The best order of 7 unequal screened charges in a quartic well

7 classical particles move on the x axis: 5 of kind A (charge q = 4, trap energy x⁴) and 2 of kind B (charge q = 9, trap energy 2.25x⁴). A pair at distance r adds qq′ exp(−r)/r. Find the order in the ground state, and enclose its energy E₀.

Bounds, including the cost of other orders, are rounded outwards (lower ones down, upper ones up), and the closest rival's energy down and its slack up. Percentages come from the printed bounds.

In a fixed order each pair energy is convex in x′ − x, so it lies above its tangent at trial positions, a constant force qq′ e⁻ʳ(1 + r)/r². The particles then decouple. With G the net force on one from the others, minimizing qx⁴/4 − Gx gives E ≥ E_trial − Σ [qx⁴/4 − Gx + ¾(G⁴/q)^(1/3)] for that whole order. Take AABAABA at −2.2645, −1.6288, −0.8344, −0.0285, 0.5832, 1.3818, 2.2311. For each later particle, a row gives the distance, the pair energy and the force on that particle.
A₁ | 0.6357, 13.328669, 34.2956 | 1.4301, 6.023537, 10.2355 | 2.236, 0.764831, 1.1069 | 2.8477, 0.325751, 0.4401 | 3.6463, 0.257562, 0.3282 | 4.4956, 0.039712, 0.0485
A₂ | 0.7944, 20.476689, 46.253 | 1.6003, 2.017981, 3.279 | 2.212, 0.791909, 1.1499 | 3.0106, 0.589064, 0.7847 | 3.8599, 0.087339, 0.11
B₃ | 0.8059, 19.953699, 44.7132 | 1.4176, 6.153085, 10.4936 | 2.2162, 3.984673, 5.7826 | 3.0655, 0.54761, 0.7262
A₄ | 0.6117, 14.188078, 37.3826 | 1.4103, 6.23025, 10.6479 | 2.2596, 0.739191, 1.0663
A₅ | 0.7986, 20.283627, 45.6826 | 1.6479, 1.868595, 3.0025
B₆ | 0.8493, 18.129886, 39.4767
particle | G | qx³ | slack
A₁ | −46.4548 | −46.4491 | 2.7×10⁻⁷
A₂ | −17.281 | −17.2848 | 2.2×10⁻⁷
B₃ | −5.2271 | −5.2284 | 4.2×10⁻⁸
A₄ | 0.0023 | −0.0001 | 0.00021
A₅ | 0.7811 | 0.7934 | 1.9×10⁻⁵
B₆ | 23.7493 | 23.7453 | 1.5×10⁻⁷
A₇ | 44.4302 | 44.4239 | 3.3×10⁻⁷
The rows' pair energies sum to 20.740062 + 23.962982 + 30.639067 + 21.157519 + 22.152222 + 18.129886, and the trap adds 67.522035. The minimum for AABAABA is therefore in [204.30354, 204.30378].

trial for AABAABA | lower | upper | gap/E₀
equal spacing 0.7 from −2.2, matched to the equilibrium | 90 | 212 | 60%
equilibrium rounded to 0.1 | 200.8 | 204.9 | 2.0%
equilibrium rounded to 0.01 | 203.91 | 204.32 | 0.20%
equilibrium rounded to 0.001 | 204.249 | 204.304 | 0.027%

The closest rival, AABABAA, taken at −2.258, −1.62, −0.821, 0, 0.821, 1.62, 2.258, has the unbalanced forces −0.001, 0.064, 0.024, 0, −0.024, −0.064, 0.001, so it can't go below its energy less its slack, 204.3220 − 0.0002 = 204.3218. Certifying all 12 orders (up to reflection) at their equilibria, in interval arithmetic, took 0.02 s.
rank | order | spacings | E, at least
1 | AABAABA | 0.64, 0.79, 0.81, 0.61, 0.80, 0.85 | 204.30377
2 | AABABAA | 0.64, 0.80, 0.82, 0.82, 0.80, 0.64 | 204.3220
3 | ABAAABA | 0.85, 0.79, 0.60, 0.60, 0.79, 0.85 | 204.446
4 | AAABABA | 0.63, 0.60, 0.80, 0.82, 0.81, 0.85 | 204.990
5 | AAABBAA | 0.63, 0.60, 0.80, 1.05, 0.80, 0.64 | 205.57
6 | AAAABBA | 0.63, 0.59, 0.60, 0.81, 1.03, 0.85 | 205.68
7 | AABAAAB | 0.63, 0.79, 0.80, 0.60, 0.59, 0.79 | 207.55
8 | ABAAAAB | 0.84, 0.78, 0.59, 0.59, 0.59, 0.79 | 207.79
9 | AAABAAB | 0.62, 0.59, 0.79, 0.80, 0.60, 0.80 | 208.11
10 | AAAABAB | 0.62, 0.58, 0.59, 0.80, 0.80, 0.80 | 208.26
11 | AAAAABB | 0.62, 0.58, 0.58, 0.60, 0.80, 1.02 | 208.50
12 | BAAAAAB | 0.78, 0.58, 0.58, 0.58, 0.58, 0.78 | 211.25
The first equilibrium's energy is at most 204.30378. So 204.30377 ≤ E₀ ≤ 204.30378, and the ground state is AABAABA. Any inequivalent order costs at least 0.018 more, about 0.0088% of E₀.